Two-sided bounds on the π ionization energies of benzimidazole

Benzimidazole, C₇H₆N₂, has the SMILES c1ccc2[nH]cnc2c1, whose order numbers its heavy atoms. It is held planar, with these (y, z) in Å: C1 (0.91, −1.90), C2 (−0.50, −1.97), C3 (−1.28, −0.82), C4 (−0.61, 0.41), N5 (−1.04, 1.72), C6 (0.09, 2.51), N7 (1.21, 1.83), C8 (0.81, 0.50), C9 (1.58, −0.67). Hydrogens lie on the outer bisectors, with C–H = 1.09 Å and N–H = 1.01 Å. Ĥ is the Coulomb Hamiltonian of 8 of its 10 valence π electrons (54 electrons in all are frozen) in 8 orbitals: π₂² π₃² π₄² π₅² of Hartree–Fock (RHF) in 6-31G, and the 4 virtual π combinations closest to the STO-3G space. Its rounded integrals define a finite-basis problem, not the continuum one. Energies are in eV, with totals counted from E(RHF) = −377.315 Eh. The Fock levels are π₂ −12.90 (20% each on C1 and C2), π₃ −11.69 (36% on N7), π₄ −8.50 (30% on C1), π₅ −8.35 (24% on C2), π₆ 5.31 (25% on C6), π₇ 6.64 (31% each on C1 and C4), π₈ 8.24 (28% on N7) and π₉ 12.56 (19% on C8). Percentages are uncertified weights of orbitals on atoms and, below, of vectors in excitations i → a of the RHF determinant (only the largest are listed).

ψ is the lowest of 1764 ¹A′ states (in Cs). Bound the vertical ionization energies I₁ ≤ I₂ ≤ …, counted within each symmetry, to ²A″ states of C₇H₆N₂⁺ in the same orbitals, with trial spaces of up to n + 1 holes and n particles (1h, 2h1p, …) and sharp floors under higher levels. Bounds are rounded outwards. Widths are taken from the printed bounds; other table entries, intermediate steps and diagnostics use unrounded values.

As exceptions, the intervals for I + ε and comparisons between bounds come from the printed numbers. In the tables, the Ritz value θ₁ is an upper bound, and so is rounded up.

A converged Temple bound fixes ψ's energy at −2.2259. Counted from there, Ritz values θ_j are upper bounds on I_j. Let W be the Gram matrix of their residuals, with W₁₁ = σ₁². Let β_m be level m + 1, rounded down after an untimed diagonalization and proved by a Cholesky factorization, so that I_(m+1) ≥ β_m. If θ_m < β_m, the eigenvalues of the m×m matrix θ_j δ_jk − W_jk/√((β_m − θ_j)(β_m − θ_k)) are lower bounds on I₁ to I_m (Lehmann; Temple for m = 1).

²A″ has 2352 states, beginning with 78% π₅ hole, 77% π₄ hole, 82% π₃ hole and 70% π₂ hole, and β₁ = 8.47, β₂ = 11.25 and β₃ = 11.73. The bare π₅ hole has θ = 8.353 + 2.226, and 23% of its variance is from 2h1p terms; its largest part is 7.2% π₄² π₅ → π₇². At 5h4p, θ₁ = 8.420, θ₂ = 8.476, W₁₁ = 0.1117, W₂₂ = 0.1204 and |W₁₂| = 0.005947. Temple gives I₁ ≥ 8.420 − 0.1117/(8.47 − 8.420) ≈ 6.18. For m = 2 the diagonal is 8.420 − 0.1117/2.830 = 8.38 and 8.476 − 0.1204/2.774 = 8.43, and the coupling 0.005947/√(2.830×2.774) = 0.00212, so I₁ ≥ 8.38 and I₂ ≥ 8.43.
space | size | ms | θ₁ | σ₁ | I₁ ≥ (m = 1) | I₁ ≥ (m = 2) | I₁ ≥ (m = 3) | I₂ without β₁ | I₃ without β₂
1h | 4 | 12 | 10.58 | 6.60 | – | −76.34 | – | [−54.15, 10.73] | ≤ 13.92
2h1p | 68 | 9 | 9.82 | 5.70 | – | −17.20 | – | [−12.82, 10.00] | ≤ 12.94
3h2p | 412 | 19 | 8.56 | 2.21 | – | 6.63 | −11.23 | [6.94, 8.62] | [7.03, 11.45]
4h3p | 1176 | 190 | 8.47 | 1.41 | −257 | 7.65 | 4.38 | [7.78, 8.53] | [7.86, 11.33]
5h4p | 1940 | 1800 | 8.421 | 0.334 | 6.184 | 8.380 | 8.386 | [8.439, 8.476] | [10.95, 11.27]
6h5p | 2284 | 2200 | 8.4185 | 0.145 | 8.0109 | 8.4110 | 8.4121 | [8.4652, 8.4744] | [11.178, 11.259]
At 4h3p, m = 2 is 320 times as tight as Temple.

The best bounds, including those from β, compare with Koopmans' theorem (ε is the Fock level, as rounded) as follows, for the distinct tabulated levels enclosed to within 2 eV:
state | largest part | I | width/I | Koopmans' −ε | I + ε
1 ²A″ | 78% π₅ hole | [8.4121, 8.4185] | 0.076% | 8.35 | [0.0621, 0.0685]
2 ²A″ | 77% π₄ hole | [8.47, 8.4744] | 0.052% | 8.50 | [−0.0300, −0.0256]
3 ²A″ | 82% π₃ hole | [11.25, 11.259] | 0.080% | 11.69 | [−0.440, −0.431]